Anticommuting sets for a compass model on an infinite ladder with crossed diagonals

Each site has a spin ½ with Pauli matrices X, Y, Z, and a string is a product of these. H is the sum of h over all shifts of the site numbers by multiples of 2. Enclose the ground-state energy per cell, e₀, for
  (a) h = 3X₁X₂ + 3Z₁Z₃ + 2Y₁Y₄ + 2X₂X₃ + 3Z₂Z₄
  (b) h = 2Y₁Y₂ + 2X₁X₃ + Z₁Z₄ + Z₂Z₃ + 2X₂X₄
  (c) h = 4Y₁Y₂ + X₁X₃ + Z₁Z₄ + X₂X₃ + X₂X₄

Bounds are rounded outwards (lower ones down, upper ones up). Percentages come from the rounded numbers as printed.

(a) Giving each term its own lowest eigenvalue, e₀ ≥ −13. After averaging the state over shifts, a string and its shifts have the same mean. These terms anticommute:
  X₁X₂ with Z₁Z₃, Y₁Y₄, Z₂Z₄
  Z₁Z₃ with Y₁Y₄, X₂X₃, X₃X₄, Y₃Y₆
  Y₁Y₄ with Z₂Z₄, X₃X₄, X₄X₅, Z₄Z₆
  X₂X₃ with Z₂Z₄, Z₃Z₅, Y₃Y₆
  Z₂Z₄ with X₃X₄, X₄X₅
A sum Σ aP of mutually anticommuting strings squares to Σ a², so it is at least −√(Σ a²). Splitting the terms into such groups,
  3X₁X₂ + 3Z₁Z₃ + 2Y₁Y₄ ≥ −√(9 + 9 + 4) = −√22
  2X₂X₃ + 3Z₂Z₄ ≥ −√(4 + 9) = −√13
and e₀ ≥ −√13 − √22 ≥ −8.2960.

Putting a = ⟨P⟩ gives Σ⟨P⟩² ≤ 1 on any such set. These inequalities can be added with weights, even where the sets overlap. The weighted sets
  5 × {X₁X₂, Z₁Z₃, Y₁Y₄}
  1 × {X₁X₂, Y₁Y₄, Z₂Z₄}
  4 × {Y₁Y₄, Z₂Z₄, X₄X₅}
add up to 6⟨X₁X₂⟩² + 5⟨Z₁Z₃⟩² + 10⟨Y₁Y₄⟩² + 4⟨X₂X₃⟩² + 5⟨Z₂Z₄⟩² ≤ 10. By Cauchy–Schwarz, with each squared coupling divided by its coefficient in that sum,
  ⟨h⟩² ≤ 10·(9/6 + 9/5 + 4/10 + 4/4 + 9/5) = 65,
so e₀ ≥ −√65 ≥ −8.0623.

For an upper bound, take these blocks side by side (unnormalized, with Z = 1 on ↑), repeated every four sites:
  7|↑↓⟩ − |↓↑⟩ on sites 1 and 2, with ⟨X₁⟩ = ⟨Y₁⟩ = ⟨X₂⟩ = ⟨Y₂⟩ = 0, ⟨Z₁⟩ = 24/25, ⟨Z₂⟩ = −24/25, ⟨X₁X₂⟩ = −7/25
  |↑↓⟩ − 7|↓↑⟩ on sites 3 and 4, with ⟨X₃⟩ = ⟨Y₃⟩ = ⟨X₄⟩ = ⟨Y₄⟩ = 0, ⟨Z₃⟩ = −24/25, ⟨Z₄⟩ = 24/25, ⟨X₃X₄⟩ = −7/25
A term's mean is the product of its parts' means in the blocks. The terms of h and of its shift by 2 give e₀ ≤ [3·(−7/25) + 3·(24/25)·(−24/25) + 3·(−24/25)·(24/25) + 3·(−7/25) + 3·(−24/25)·(24/25) + 3·(24/25)·(−24/25)]/2 = −6.3696.

Hence −8.0623 ≤ e₀ ≤ −6.3696, a gap of 27% of the trial energy's depth below the spectrum's mean (at 0). A ring of 12 sites gives −6.814 (uncertified).

(b) Term by term, e₀ ≥ −8. These terms anticommute:
  Y₁Y₂ with X₁X₃, Z₁Z₄, Z₂Z₃, X₂X₄
  X₁X₃ with Z₁Z₄, Z₂Z₃, Y₃Y₄, Z₃Z₆
  Z₁Z₄ with X₂X₄, Y₃Y₄, X₄X₆
  Z₂Z₃ with X₂X₄, Y₃Y₄, X₃X₅
  X₂X₄ with Y₃Y₄, Z₄Z₅
Grouping the terms,
  2Y₁Y₂ + 2X₁X₃ + Z₂Z₃ ≥ −√(4 + 4 + 1) = −3
  2X₂X₄ + Z₁Z₄ ≥ −√(4 + 1) = −√5
and e₀ ≥ −3 − √5 ≥ −5.2361.

The weighted sets
  1 × {Y₁Y₂, X₁X₃, Z₂Z₃}
  1 × {Y₁Y₂, Z₁Z₄, X₂X₄}
add up to 2⟨Y₁Y₂⟩² + ⟨X₁X₃⟩² + ⟨Z₁Z₄⟩² + ⟨Z₂Z₃⟩² + ⟨X₂X₄⟩² ≤ 2. By Cauchy–Schwarz,
  ⟨h⟩² ≤ 2·(4/2 + 4 + 1 + 1 + 4) = 24,
so e₀ ≥ −2√6 ≥ −4.8990.

For an upper bound, take these blocks side by side, repeated every four sites:
  4|↑↑⟩ − 3|↑↓⟩ − 3|↓↑⟩ + 4|↓↓⟩ on sites 1 and 2, with ⟨X₁⟩ = ⟨X₂⟩ = −24/25, ⟨Z₁⟩ = ⟨Z₂⟩ = 0, ⟨Y₁Y₂⟩ = −7/25
  4|↑↑⟩ + 3|↑↓⟩ + 3|↓↑⟩ + 4|↓↓⟩ on sites 3 and 4, with ⟨X₃⟩ = ⟨X₄⟩ = 24/25, ⟨Z₃⟩ = ⟨Z₄⟩ = 0, ⟨Y₃Y₄⟩ = −7/25
The terms of h and of its shift by 2 give e₀ ≤ [2·(−7/25) + 2·(−24/25)·(24/25) + 2·(−24/25)·(24/25) + 2·(−7/25) + 2·(24/25)·(−24/25) + 2·(24/25)·(−24/25)]/2 = −4.2464.

Hence −4.8990 ≤ e₀ ≤ −4.2464, a gap of 15% of the trial energy's depth below the spectrum's mean (at 0). A ring of 12 sites gives −4.391.

(c) Term by term, e₀ ≥ −8. These terms anticommute:
  Y₁Y₂ with X₁X₃, Z₁Z₄, X₂X₃, X₂X₄
  X₁X₃ with Z₁Z₄, Y₃Y₄, Z₃Z₆
  Z₁Z₄ with X₂X₄, Y₃Y₄, X₄X₅, X₄X₆
  X₂X₃ with Y₃Y₄, Z₃Z₆
  X₂X₄ with Y₃Y₄
Grouping the terms,
  4Y₁Y₂ + X₁X₃ + Z₁Z₄ ≥ −√(16 + 1 + 1) = −3√2
  X₂X₃ + X₂X₄ ≥ −2 (term by term)
and e₀ ≥ −2 − 3√2 ≥ −6.2427.

The weighted sets
  1 × {Y₁Y₂, X₁X₃, Z₁Z₄}
  1 × {Y₁Y₂, Z₁Z₄, X₂X₄}
  1 × {Z₁Z₄, Y₃Y₄, X₄X₅}
add up to 3⟨Y₁Y₂⟩² + ⟨X₁X₃⟩² + 3⟨Z₁Z₄⟩² + ⟨X₂X₃⟩² + ⟨X₂X₄⟩² ≤ 3. By Cauchy–Schwarz,
  ⟨h⟩² ≤ 3·(16/3 + 1 + 1/3 + 1 + 1) = 26,
so e₀ ≥ −√26 ≥ −5.0991.

For an upper bound, take these blocks side by side, repeated every four sites:
  2|↑↑⟩ + |↑↓⟩ + |↓↑⟩ + 2|↓↓⟩ on sites 1 and 2, with ⟨X₁⟩ = ⟨X₂⟩ = 4/5, ⟨Z₁⟩ = ⟨Z₂⟩ = 0, ⟨Y₁Y₂⟩ = −3/5
  2|↑↑⟩ − |↑↓⟩ − |↓↑⟩ + 2|↓↓⟩ on sites 3 and 4, with ⟨X₃⟩ = ⟨X₄⟩ = −4/5, ⟨Z₃⟩ = ⟨Z₄⟩ = 0, ⟨Y₃Y₄⟩ = −3/5
The terms of h and of its shift by 2 give e₀ ≤ [4·(−3/5) + (4/5)·(−4/5) + (4/5)·(−4/5) + (4/5)·(−4/5) + 4·(−3/5) + (−4/5)·(4/5) + (−4/5)·(4/5) + (−4/5)·(4/5)]/2 = −4.32.

Hence −5.0991 ≤ e₀ ≤ −4.32, a gap of 18% of the trial energy's depth below the spectrum's mean (at 0). A ring of 12 sites gives −4.668.